Casimir inequalities for a spin-1 Heisenberg strip with two sites, two triangles and four squares per cell

Each cell n ∈ ℤ has spins aₙ and bₙ of length 1 (ħ = 1), and

H = Σₙ [aₙ·bₙ + aₙ·aₙ₊₁ + bₙ·bₙ₊₁ + 2 (aₙ·bₙ₊₁ + bₙ·aₙ₊₂)].

Bound the ground-state energy per cell, e, in exact rationals by adding angular momenta.

Bounds and percentage ranges are rounded outwards (lower ends down, upper ends up), but a fraction's decimal after ≈ is rounded to the nearest. The gap and percentages come from the printed bounds.

Averaged over n, let x = ⟨aₙ·bₙ⟩, y = ⟨aₙ·aₙ₊₁ + bₙ·bₙ₊₁⟩/2, z = ⟨aₙ·bₙ₊₁⟩ and u = ⟨bₙ·aₙ₊₂⟩, so that e = x + 2y + 2z + 2u. A block here is two groups of spins, with one coupling inside each and one between them. The pairs in a group of total length A add up to [A(A + 1) − Σs(s + 1)]/2, and groups of lengths A ≥ B have a scalar product in [−B(A + 1), AB]. A block's lowest level, averaged over its images under the lattice's symmetries, is a linear inequality on the means, and a linear program combines these.

Single bonds give x ≥ −2, y ≥ −2, z ≥ −2 and u ≥ −2, so e ≥ −2 − 4 − 4 − 4 = −14.

Blocks of three spins:
- With a₁ + b₁ of length 0, 1 or 2, 2 b₂·(a₁ + b₁) + a₁·b₁ is at least 0 − 2 = −2, −4 − 1 = −5 or −6 + 1 = −5, so x + 2y + 2z ≥ −5 (the last optimum had −10).
Then e = (x + 2y + 2z) + 2u ≥ −5 − 4 = −9. An optimal point is x = −1, y = −1, z = −1, u = −2.

Blocks of up to four spins:
- With a₂ + b₂ of length 0, 1 or 2, 2 (a₁ + b₃)·(a₂ + b₂) + 3 a₂·b₂ is at least 0 − 6 = −6, −6 − 3 = −9 or −12 + 3 = −9, so 3x + 4y + 4z ≥ −9 (was −11).
- a₃·(b₁ + a₂) ≥ −1×(2 + 1), so y + u ≥ −3.
- b₂·(a₁ + a₄) ≥ −1×(2 + 1), so z + u ≥ −3.
Then e = (1/3)(3x + 4y + 4z) + (2/3)(y + u) + (2/3)(z + u) + (2/3)u ≥ −3 − 2 − 2 − 4/3 = −25/3 ≈ −8.3333. An optimal point is x = −1/3, y = −1, z = −1, u = −2. Such blocks of five or six gain nothing in x, y, z and u alone.

Bring in the uncoupled p = ⟨bₙ·aₙ₊₃⟩ and q = ⟨aₙ·aₙ₊₃ + bₙ·bₙ₊₃⟩/2, which must cancel in the end:
- With a₁ + b₁ + a₄ of length 0, 1, 2 or 3, 3 b₂·(a₁ + b₁ + a₄) + a₁·b₁ + a₁·a₄ + b₁·a₄ is at least 0 − 3 = −3, −6 − 2 = −8, −9 + 0 = −9 or −12 + 3 = −9, so x + 3y + 3z + 3u + p + q ≥ −9.
- With a₁ + b₁ of length 0, 1 or 2, −2 a₄·(a₁ + b₁) + a₁·b₁ is at least 0 − 2 = −2, −2 − 1 = −3 or −4 + 1 = −3, so x − 2p − 2q ≥ −3.
Then e = (2/3)(x + 3y + 3z + 3u + p + q) + (1/3)(x − 2p − 2q) ≥ −6 − 1 = −7. An optimal point is x = −1, y = 0, z = −4/3, u = −5/3, p = 0, q = 1.

All two-group blocks of up to six among seven consecutive spins (ordered a₁, b₁, a₂, …), with 9 unknowns, stay at −7. The uncoupled p and q were picked with hindsight, by trying subsets of the means in this program's certificate.

From above, take products of blocks in which two groups at full length are coupled to their least total spin. The projection theorem gives the moments, and a bond between blocks has their product. Periods of 1, 2, 3 and 4 cells were searched.
- Single spins, repeated every three cells: point a₁, b₁, a₂ up and b₂, a₃, b₃ down. Then x = (2×1 − 1)/3 = 1/3, y = (2×1 − 4×1)/6 = −1/3, z = −1 and u = −1, so e ≤ −13/3 ≈ −4.3333.
- Pairs: nothing lower was found.
- Up to four spins, repeated every two cells: couple b₁ + a₄ (spin 2) with b₂ + a₃ (spin 2) to a singlet, so that, for example, ⟨b₁·b₂⟩ = −3/2. Then x = 0, y = (−2×3/2 + 2×0)/4 = −3/4, z = 0 and u = −3/2, so e ≤ −9/2 = −4.5.

Numerically, weighted clusters of 8 spins certify e ≥ −6.664 (0.5 s for the best cluster tried), and a matrix-product state of bond dimension 32 certifies e ≤ −6.077 (2 s). The gap between the rational bounds −7 and −9/2 is 2.50, about 41% of |e| ≈ 6.077. By the numerical bounds, the rational lower bound's own error is 13 to 37% of that gap.

The matrix-product state has x = 0.117, y = −0.718, z = −1.036, u = −1.343, p = 0.662 and q = 0.585 (uncertified). Its excess over −7, which includes its own error, is the sum of each inequality's slack times its multiplier:

inequality | slack | multiplier | product
x + 3y + 3z + 3u + p + q ≥ −9 | 1.073 | 2/3 | 0.715
x − 2p − 2q ≥ −3 | 0.623 | 1/3 | 0.208

These products, from the rounded means, add up to 0.923.

With coupling J on the z and u bonds, e = x + 2y + Jz + Ju. Keep to coupled pairs. Other blocks then matter too:
- With a₁ + b₂ of length 0, 1 or 2, 2 (a₁ + b₂)·(b₁ + a₂) + 3 a₁·b₂ is at least 0 − 6 = −6, −6 − 3 = −9 or −12 + 3 = −9, so 4x + 4y + 3z ≥ −9.
- b₂·(b₁ + a₂ + b₃ + a₄) ≥ −1×(4 + 1), so x + 2y + u ≥ −5.
- a₂·(a₁ + b₂ + a₃) ≥ −1×(3 + 1), so x + 2y ≥ −4.
- a₃·(b₁ + a₂ + a₄) ≥ −1×(3 + 1), so 2y + u ≥ −4.

J | optimal x, y, z, u | e ≥
0 to 3/5 | −1, −3/2, 1/3, −1 | −4 − (2/3)J
3/5 to 3/4 | −1, −1, −1/3, −2 | −3 − (7/3)J
3/4 to 4/3 | −5/7, −1, −5/7, −2 | −19/7 − (19/7)J
4/3 to 4 | −1/3, −1, −1, −2 | −7/3 − 3J